The third [3,1]Pᵉ level of four electrons on a many-valley donor of charge 10, by projecting the repulsion

In an isotropic effective-mass model, four electrons with spin and valley labels are bound to a fixed charge Z = 10. In the continuum and in effective hartree, H = Σᵢ(pᵢ²/2 − 10/rᵢ) + Σᵢ<ⱼ 1/rᵢⱼ. The sector [3,1]Pᵉ has an orbital function of Young symmetry [3,1] (three electrons can share an orbital, but not four), L = 1 and even parity, with multiplets at E₁ ≤ E₂ ≤ …. Enclose E₃.

Bounds and ranges are rounded outwards (lower ends down, upper ends up), with the blocks' levels rounded down. The shares kept and each step's gap come from the printed numbers.

Without repulsion the orbitals lie at −50/n², and [3,1]Pᵉ begins with 1s²2p² at −125; 1s²2p3p (two levels) at −118.056; 1s²2p4p (two levels) at −115.625. So E₃ ≥ −118.056. As Z → ∞ the third level becomes 1s²2p3p. The hydrogenic Slater integrals of 1s²2p3p, in units of Z, are F⁰ = 5/8 for 1s²; F⁰ = 59/243, G¹ = 112/2187 for 1s2p; F⁰ = 1783/16384, G¹ = 891/65536 for 1s3p; F⁰ = 36697/390625, F² = 2022/78125, G⁰ = 96768/9765625, G² = 110592/9765625 for 2p3p.

For a projector P on pair functions, Cauchy–Schwarz gives 1/r₁₂ ≥ P(P r₁₂ P)⁻¹P (Bazley). With a single function this replaces ⟨1/r₁₂⟩ by 1/⟨r₁₂⟩. At Z = 10 the six pairs of 1s²2p3p [3,1]Pᵉ are:
pair | number | ⟨1/r₁₂⟩ | ⟨r₁₂⟩ | share kept
1s² [2]S | 1 | F⁰ = 6.250 | 0.2188 | 73%
1s2p [1,1]P° | 0.0797 | F⁰ − G¹/3 = 2.257 | 0.5381 | 82%
1s2p [2]P° | 1.9203 | F⁰ + G¹/3 = 2.599 | 0.5108 | 75%
1s3p [1,1]P° | 1.0598 | F⁰ − G¹/3 = 1.043 | 1.264 | 76%
1s3p [2]P° | 0.9402 | F⁰ + G¹/3 = 1.134 | 1.258 | 70%
2p3p [1,1]Pᵉ | 0.8605 | F⁰ − F²/5 + G⁰ − G²/5 = 0.9641 | 1.347 | 77%
2p3p [2]Pᵉ | 0.1395 | F⁰ − F²/5 − G⁰ + G²/5 = 0.8112 | 1.379 | 89%
Summed over pairs, that keeps 10.8 of a repulsion of 14.5.

Let P cover all pairs from 1s, 2p–3p, so that an electron outside this set feels no repulsion. Lower all omitted orbitals of each l to the first of them, written for instance ≥4p (Fox). This comparison Hamiltonian splits into blocks. The inner block, with all four in the set, has 17 states, starting at −111.100, −107.096 and −106.863. The others have infinitely degenerate levels. Here are the lowest few, one for each symmetry of the core, which is named by its largest component:
1s²2p [2,1]P° + ≥4p: −104.029 − 50/16 ≥ −107.154
1s²2p [3]P° + ≥4p: −103.862 − 50/16 ≥ −106.987
1s² [2]S + ≥3d, ≥3d: −95.404 − 50/9 − 50/9 ≥ −106.516
The first undercuts −106.863, so E₃ ≥ −107.154.

Next we add hydrogenic shells or compact orbitals r^(l+j) exp(−20r), j = 0, 1, …, whose one-electron levels are also replaced by lower bounds. Compact (1,1) means one s and one p in all. At each step E₃ lies above the lesser of the two block columns, and below full CI in the same orbitals, all verified in interval arithmetic. Gaps are relative to 13.417, the best CI energy's rise above −118.056, and times leave out the integrals and the other moves.
step | added | states | inner block's third level | lowest other block | CI | gap | seconds | other moves tried, and their gaps
1 | 1s, 2p–3p | 17 | −106.863 | [2,1]P° + ≥4p at −107.154 | −103.380 | 28% | 0.2 | –
2 | compact (1,1) | 93 | −105.735 | [2,1]P° + ≥4p at −106.038 | −103.504 | 19% | 0.07 | 4p: 19%
3 | 4p | 250 | −105.705 | [2]S + ≥3d, ≥3d at −105.485 | −104.384 | 9.8% | 0.2 | compact (2,2,1): 15%
4 | compact (2,2,1) | 1021 | −105.267 | [2]S + ≥3d, ≥3d at −105.231 | −104.498 | 5.7% | 0.5 | 5p: 9.4%
5 | compact (3,3,2,1) | 4374 | −105.055 | [2]S + ≥3d, ≥3d at −105.159 | −104.565 | 4.4% | 1.7 | 5p: 5.3%; 3d: 5.6%
6 | 3d | 6589 | −105.037 | [2,1]P° + ≥5p at −104.334 | −104.567 | 3.5% | 1.6 | compact (5,4,3,2): 3.9%
7 | compact (5,4,3,2) | 20365 | −104.930 | [2,1]P° + ≥5p at −104.258 | −104.607 | 2.4% | 8.5 | 5p: 3.2%; 4d: 3.5%
8 | 5p | 25930 | −104.913 | [2,1]P° + ≥6p at −103.643 | −104.627 | 2.1% | 13 | 4d: 2.4%
9 | 6p | 32627 | −104.905 | [2,1]P° + ≥7p at −103.273 | −104.635 | 2.0% | 13 | 4d: 2.1%
10 | 7p | 40627 | −104.901 | [2,1]P° + ≥8p at −103.033 | −104.639 | 2.0% | 15 | 4d: 2.0%
Step 3 moves the limiting block's ≥4p to ≥5p, worth 50(1/16 − 1/25) = 1.13, and the bound, now set by the inner block, gains 0.333. Step 6 moves the limiting block's ≥3d to ≥4d for two electrons, worth 50(1/9 − 1/16 + 1/9 − 1/16) = 4.86, and the bound, now set by the inner block, gains 0.122. Thus −104.901 ≤ E₃ ≤ −104.639, from step 10.

These diagnostics are uncertified, and use unrounded values. The last CI state's repulsion of 12.2 comes mainly from the pair symmetries below. The fourth column is the share that the projection misses in each step's own CI state. The last is how far the third inner level, whichever state that then is, falls if this symmetry's repulsion is dropped.
symmetry | pairs | repulsion | missed at steps 1–10 | fall
[2]S | 1.00 | 5.94 | 26%, 6.5%, 6.5%, 3.2%, 2.3%, 2.3%, 1.8%, 1.8%, 1.8%, 1.8% | 5.98
[2]P° | 2.87 | 4.58 | 23%, 14%, 7.8%, 3.8%, 1.9%, 1.7%, 1.1%, 1.1%, 1.1%, 1.0% | 3.60
[1,1]P° | 1.13 | 1.02 | 16%, 11%, 5.3%, 2.5%, 1.1%, 0.99%, 0.47%, 0.42%, 0.40%, 0.39% | 2.10
[1,1]Pᵉ | 0.87 | 0.601 | 19%, 16%, 5.2%, 4.5%, 3.7%, 2.6%, 1.7%, 1.7%, 1.7%, 1.7% | 0.232
[2]Pᵉ | 0.13 | 0.0845 | 11%, 15%, 3.6%, 3.3%, 3.0%, 2.5%, 1.9%, 1.8%, 1.8%, 1.8% | 0.0299
In all 0.17 is missed, 63% of it in [2]S pairs, against a last gap of 0.262. Traces aside, the CI state (in brackets, the inner block's) has 2.000 (2.000) s and 2.000 (2.000) p electrons, and in unscreened orbitals it includes 60% (65%) 1s²2p3p, 24% (19%) 1s²2p4p, 7.4% (6.8%) 1s²3p² and 5.3% (4.9%) 1s²2p².

A core with L = 0 and even parity can't couple with a free electron to Pᵉ. The [3,1]Pᵉ continuum starts at the lowest [2,1]P° level of three electrons, which a separate calculation puts in [−102.11, −102.10]. So E₃ is bound by 2.52 to 2.81. Step 10's other eigenvalues put E₁ in [−108.871, −108.580] and E₂ in [−105.185, −104.952]. With the inner block's next level in place of its third, the lower bound on E₄ first clears −104.639 at step 6, with −104.334, and reaches −103.871 at step 10, which proves E₄ − E₃ ≥ 0.768.

Beyond first order, Δ = E₃ + (85/72)Z² − 1.45340Z lies in [−1.380, −1.117]. Projection and CI at other charges give:
Z = 6 (1s, 2p–6p, 3d–4d + 14 compact): E₃ in [−35.026, −34.922], Δ in [−1.247, −1.142]
Z = 18 (1s, 2p–4p + 25 compact): E₃ in [−357.829, −357.423], Δ in [−1.491, −1.084]